A sum of squares for the Majorana–Hubbard model on a graph of six sites and seven bonds

The γᵢ are Hermitian, with γᵢγⱼ + γⱼγᵢ = 2δᵢⱼ, and act on 8 states, of both fermion parities. A string is a Hermitian product such as iγ₁γ₂, and squares to 1. Enclose the lowest eigenvalue E₀ of
  (a) H = 3iγ₁γ₂ − iγ₂γ₃ − iγ₃γ₄ − iγ₃γ₅ + 3iγ₄γ₅ + 3iγ₄γ₆ + 3iγ₅γ₆ + γ₂γ₃γ₄γ₆
  (b) H = iγ₁γ₂ + iγ₂γ₃ + 3iγ₃γ₄ + iγ₃γ₅ − 2iγ₄γ₅ − 2iγ₄γ₆ − 2iγ₅γ₆ − 2γ₁γ₂γ₃γ₄
  (c) H = 2iγ₁γ₂ + 2iγ₂γ₃ + 3iγ₃γ₄ + 3iγ₃γ₅ + iγ₄γ₅ + iγ₄γ₆ + iγ₅γ₆ − 2γ₁γ₂γ₃γ₅

Bounds are rounded outwards (lower ones down, upper ones up). Unless stated otherwise, percentages come from the rounded numbers as printed.

(a) Giving each term its own lowest eigenvalue, E₀ ≥ −16. The aim is to write the energy as a constant plus squares A†A, whose means cannot be negative. Take
  A₁ = 6γ₂ − 6iγ₁ − iγ₃
    A₁†A₁ = 73 + 72iγ₁γ₂ − 12iγ₂γ₃
  A₂ = (2 − i)γ₃ + (−6 − 3i)γ₄ + (6 − 3i)γ₆ − 6iγ₅ − γ₂γ₃γ₄ − γ₂γ₃γ₆
    A₂†A₂ = 133 − 24iγ₃γ₄ − 24iγ₃γ₅ + 2iγ₂γ₄ + 2iγ₂γ₆ + 72iγ₄γ₆ + 72iγ₄γ₅ − 12iγ₂γ₃ + 24γ₂γ₃γ₄γ₆ + 72iγ₅γ₆
Let W = A₁†A₁ + A₂†A₂, and compare it with the energy term by term:
operator | coefficient in W | in 24H
iγ₁γ₂ | 72 | 72
iγ₂γ₃ | −12 − 12 = −24 | −24
iγ₃γ₄ | −24 | −24
iγ₃γ₅ | −24 | −24
iγ₄γ₅ | 72 | 72
iγ₄γ₆ | 72 | 72
iγ₅γ₆ | 72 | 72
γ₂γ₃γ₄γ₆ | 24 | 24
iγ₂γ₄ | 2 | 0
iγ₂γ₆ | 2 | 0
1 | 73 + 133 = 206 | 0
So 24H = W − 206 − 2iγ₂γ₄ − 2iγ₂γ₆. As ⟨W⟩ ≥ 0 and no string's mean exceeds 1 in size, E₀ ≥ (−206 − 2 − 2)/24 = −35/4 = −8.75.

For an upper bound, start from the state with iγ₁γ₂ = iγ₄γ₆ = −1, iγ₃γ₅ = 1. With c = cos θ and s = sin θ, U = exp(iθG/2) has U†PU = cP + i·sPG if P anticommutes with G. Apply U in turn for
  G = iγ₅γ₆, c₁ = 4/5, s₁ = −3/5
  G = iγ₄γ₅, c₂ = 15/17, s₂ = 8/17
Only products of the fixed strings have nonzero means in the starting state, so ⟨iγ₁γ₂⟩ = −1, ⟨iγ₂γ₃⟩ = ⟨γ₂γ₃γ₄γ₆⟩ = 0, ⟨iγ₃γ₄⟩ = ⟨iγ₅γ₆⟩ = −c₁s₂ = −32/85, ⟨iγ₃γ₅⟩ = c₁c₂ = 12/17, ⟨iγ₄γ₅⟩ = s₁ = −3/5, ⟨iγ₄γ₆⟩ = −c₁c₂ = −12/17. This gives ⟨H⟩ = 3·(−1) + 32/85 − 12/17 + 3·(−3/5) + 3·(−12/17) + 3·(−32/85) = −712/85 ≤ −8.3764.

Hence −8.75 ≤ E₀ ≤ −8.3764, a gap of 4.5% of the trial energy's depth below the spectrum's mean (at 0). Numerically (uncertified) E₀ ≈ −8.4784, so the lower bound has 73% of the slack. Of the unrounded lower bound's slack in the ground state, in shares rounded to add up, the squares in turn hold 5%, 35%, and the leftover terms 60%.

(b) Term by term, E₀ ≥ −14. Take
  A₁ = 5 + 4iγ₃γ₄ − iγ₄γ₆ − 5γ₁γ₂γ₃γ₄ + 5γ₁γ₃ + 2γ₃γ₅ + 4iγ₁γ₄
    A₁†A₁ = 112 + 80iγ₃γ₄ − 10iγ₄γ₆ − 50γ₁γ₂γ₃γ₄ + 40iγ₁γ₂ − 16iγ₄γ₅ + 20γ₁γ₂γ₄γ₅ + 40iγ₂γ₃
  A₂ = 2 + 2iγ₃γ₄ + 2iγ₃γ₅ − 3iγ₄γ₅ + 2γ₃γ₆ − γ₄γ₆ + γ₅γ₆ − iγ₁γ₂γ₃γ₅
    A₂†A₂ = 28 + 8iγ₃γ₄ + 8iγ₃γ₅ − 12iγ₄γ₅ − 14iγ₄γ₆ − 14iγ₅γ₆ − 4γ₁γ₂γ₄γ₅ − 6γ₁γ₂γ₃γ₄ + 2iγ₁γ₂γ₃γ₄γ₅γ₆
Let W = A₁†A₁ + 5A₂†A₂:
operator | in W | in 40H
iγ₁γ₂ | 40 | 40
iγ₂γ₃ | 40 | 40
iγ₃γ₄ | 80 + 5·8 = 120 | 120
iγ₃γ₅ | 5·8 = 40 | 40
iγ₄γ₅ | −16 + 5·(−12) = −76 | −80
iγ₄γ₆ | −10 + 5·(−14) = −80 | −80
iγ₅γ₆ | 5·(−14) = −70 | −80
γ₁γ₂γ₃γ₄ | −50 + 5·(−6) = −80 | −80
γ₁γ₂γ₄γ₅ | 20 + 5·(−4) = 0 | 0
iγ₁γ₂γ₃γ₄γ₅γ₆ | 5·2 = 10 | 0
1 | 112 + 5·28 = 252 | 0
So 40H = W − 252 − 4iγ₄γ₅ − 10iγ₅γ₆ − 10iγ₁γ₂γ₃γ₄γ₅γ₆. Thus E₀ ≥ (−252 − 4 − 10 − 10)/40 = −69/10 = −6.9.

For an upper bound, start from the state with iγ₁γ₂ = iγ₅γ₆ = 1, iγ₃γ₄ = −1. Apply U in turn for
  G = iγ₃γ₅, c₁ = 24/25, s₁ = 7/25
  G = iγ₂γ₄, c₂ = 12/13, s₂ = 5/13
Then ⟨iγ₁γ₂⟩ = c₂ = 12/13, ⟨iγ₂γ₃⟩ = −c₁s₂ = −24/65, ⟨iγ₃γ₄⟩ = −c₁c₂ = −288/325, ⟨iγ₃γ₅⟩ = ⟨iγ₄γ₆⟩ = 0, ⟨iγ₄γ₅⟩ = s₁c₂ = 84/325, ⟨iγ₅γ₆⟩ = ⟨γ₁γ₂γ₃γ₄⟩ = c₁ = 24/25. This gives ⟨H⟩ = 12/13 − 24/65 + 3·(−288/325) − 2·(84/325) − 2·(24/25) − 2·(24/25) = −84/13 ≤ −6.4615.

Hence −6.9 ≤ E₀ ≤ −6.4615, a gap of 6.8% of the trial energy's depth below the spectrum's mean (at 0). Numerically E₀ ≈ −6.7517, so the upper bound has 66% of the slack. The squares hold 6%, 27%, and the leftover terms 67%.

(c) Term by term, E₀ ≥ −15. Take
  A₁ = 5 + iγ₁γ₂ + 5iγ₃γ₄ + (−2 + 4i)γ₃γ₅ − 2γ₃γ₆ + 2iγ₁γ₂γ₄γ₅
    A₁†A₁ = 79 + 10iγ₁γ₂ + 50iγ₃γ₄ + 40iγ₃γ₅ + 6γ₁γ₂γ₃γ₄ − 28γ₁γ₂γ₃γ₅ + 20iγ₄γ₅ + 20iγ₄γ₆ + 16iγ₅γ₆ + 8iγ₁γ₂γ₃γ₄γ₅γ₆
  A₂ = 4 + 5iγ₂γ₃ + 3γ₁γ₃ − γ₂γ₄ − 2γ₂γ₅
    A₂†A₂ = 55 + 40iγ₂γ₃ + 30iγ₁γ₂ + 10iγ₃γ₄ + 20iγ₃γ₅ − 6γ₁γ₂γ₃γ₄ − 12γ₁γ₂γ₃γ₅
Let W = A₁†A₁ + A₂†A₂:
operator | in W | in 20H
iγ₁γ₂ | 10 + 30 = 40 | 40
iγ₂γ₃ | 40 | 40
iγ₃γ₄ | 50 + 10 = 60 | 60
iγ₃γ₅ | 40 + 20 = 60 | 60
iγ₄γ₅ | 20 | 20
iγ₄γ₆ | 20 | 20
iγ₅γ₆ | 16 | 20
γ₁γ₂γ₃γ₅ | −28 − 12 = −40 | −40
γ₁γ₂γ₃γ₄ | 6 − 6 = 0 | 0
iγ₁γ₂γ₃γ₄γ₅γ₆ | 8 | 0
1 | 79 + 55 = 134 | 0
So 20H = W − 134 + 4iγ₅γ₆ − 8iγ₁γ₂γ₃γ₄γ₅γ₆. Thus E₀ ≥ (−134 − 4 − 8)/20 = −73/10 = −7.3.

For an upper bound, start from the state with iγ₁γ₂ = iγ₃γ₄ = iγ₅γ₆ = −1. Apply U in turn for
  G = iγ₂γ₄, c₁ = 12/13, s₁ = 5/13
  G = iγ₄γ₆, c₂ = 24/25, s₂ = 7/25
Then ⟨iγ₁γ₂⟩ = −c₁ = −12/13, ⟨iγ₂γ₃⟩ = −s₁ = −5/13, ⟨iγ₃γ₄⟩ = −c₁c₂ = −288/325, ⟨iγ₃γ₅⟩ = ⟨iγ₄γ₆⟩ = ⟨γ₁γ₂γ₃γ₅⟩ = 0, ⟨iγ₄γ₅⟩ = −s₂ = −7/25, ⟨iγ₅γ₆⟩ = −c₂ = −24/25. This gives ⟨H⟩ = 2·(−12/13) + 2·(−5/13) + 3·(−288/325) − 7/25 − 24/25 = −2117/325 ≤ −6.5138.

Hence −7.3 ≤ E₀ ≤ −6.5138, a gap of 12% of the trial energy's depth below the spectrum's mean (at 0). Numerically E₀ ≈ −6.9229, so the upper bound has 52% of the slack. The squares hold 43%, 43%, and the leftover terms 14%.